A spin glass with local fields on the honeycomb lattice, repeating every 24 sites

The infinite honeycomb lattice consists of the integer points (x, y) with x − y not divisible by 3, with metric R² = x² + xy + y². Spins σ = ±1 have H = −Σ J σσ′ − Σ η σ, with bonds on the pairs at R² = 1. The couplings have periods (4,4) and (−3,6). A cell's sites are a (1,0), b (0,1), c (2,1), d (0,2), e (1,2), f (3,2), g (−1,3), h (1,3), i (2,3), j (4,3), k (−1,4), l (0,4), m (2,4), n (3,4), o (−2,5), p (0,5), q (1,5), r (3,5), s (−1,6), t (1,6), u (2,6), v (0,7), w (2,7), x (1,8). Two letters name a bond, which may cross into the next cell. Unless listed, J = 1 and η = 0.

Sample 1: J = −1 on de, hl, jn, uw; η = −1 on o; η = 1 on j, t, w; η = −2 on h, m; η = 2 on b, f, g, r.
Sample 2: J = −1 on fx, jn; η = −1 on u; η = 1 on n; η = −2 on c, j; η = 2 on d, p, q, x.
Sample 3: J = −1 on im, tu; η = −1 on b, x; η = 1 on g; η = −2 on a, c, j, m, n, s; η = 2 on d, f, l.
Sample 4: J = −1 on ab, tu; η = −1 on u; η = 1 on h; η = −2 on s; η = 2 on r, x.

Bound each sample's ground-state energy per cell, E₀, over all configurations of the infinite lattice.

Per cell, E = −S + 2W, where S is the sum of the strengths |J| and |η|, and W is that sum over the broken (positive) terms. A loop with a negative product of J, or a path [a…b] with a negative product of J and its two end fields, must break one of these terms. If such loops and paths are weighted so that those through each term add to at most its strength, their total weight is at most W. Those tried here repeat no letter, paths have at most 6 terms, and loops must close in the infinite lattice.

Sample 1 has S = 52. Its shortest candidate has 3 terms ([jo]), and the best weights give W ≥ 1. Breaking jo in every cell would pay for it, but gives [bao] no break. Allowing up to 4, 5, 6 terms (10, 21, 55 candidates) gives 5, 5, 6.
The certificate puts weight 1 on [jo], [fih], [mqt], [mnr], [ruw], abdecs. So E₀ ≥ −52 + 2·6 = −40.
Setting σ = −1 only on e, h, i, m, n breaks ce, fi, mq, nr, uw, o (a single letter is a field), so W = 6 and E₀ = −40. The shortest loops and paths proved 17% of W.

Sample 2 has S = 50. Its shortest candidate has 3 terms ([jx]), and the best weights give W ≥ 1. Breaking jx in every cell would pay for it, but gives [csp] no break. Allowing up to 4, 5, 6 terms (7, 13, 30 candidates) gives 4, 4, 6.
The certificate puts weight 1 on [jx], [csp], [ced], [nru], [joklp], [qmifx]. So E₀ ≥ −50 + 2·6 = −38.
Setting σ = −1 only on j breaks fx, jo, jx, c, u, so W = 6 and E₀ = −38. The shortest loops and paths proved 17% of W. A ground state can break terms with spare strength only at zero density, and here these are ab, ao, as, bd, br, cv, dg, eh, fv, gk, gw, hi, hl, jn, mn, pq, qt, tu, tv, uw, wx, d, q.

Sample 3 has S = 57. Its shortest candidates have 3 terms ([bd], [fx]), and the best weights give W ≥ 2. Breaking bd, fx in every cell would pay for these, but gives [ced] no break. Allowing up to 4, 5, 6 terms (9, 27, 70 candidates) gives 6, 7, 8.
The certificate puts weight 1 on [bd], [fx], [ced], [cvf], [lps], [gwxj], [jokl], mnrutq. So E₀ ≥ −57 + 2·8 = −41.
Setting σ = +1 only on d, e, f, g, h, i, k, l, u, w breaks bd, ce, fv, fx, ko, lp, ru, wx, so W = 8 and E₀ = −41. The shortest loops and paths proved 25% of W. Strength is spare on ab, ao, as, br, cs, dg, eh, fi, gk, hi, hl, im, jn, pq, tv, uw, a, m, n, s.

Sample 4 has S = 44. Its shortest candidate has 3 terms ([ru]), and the best weights give W ≥ 1. Breaking ru in every cell would pay for it, but gives [uwx] no break. Allowing up to 4, 5, 6 terms (2, 4, 14 candidates) gives 1, 2, 5.
The certificate puts weight 1 on [hlps]; 1/2 on [ru], [uwx], abdecs, abrnjo, fvtuwx, mnrutq, [scvfx], [saojx]. So E₀ ≥ −44 + 2·5 = −34.
Setting σ = +1 on the whole cell breaks ab, tu, s, u, so W = 5 and E₀ = −34. The shortest loops and paths proved 20% of W. Strength is spare on bd, br, ce, cv, de, dg, eh, fi, gk, gw, hi, im, jn, jx, kl, ko, mn, mq, pq, qt, tv, r, x.

All this took 0.2 s, with the cell's loops and paths already listed.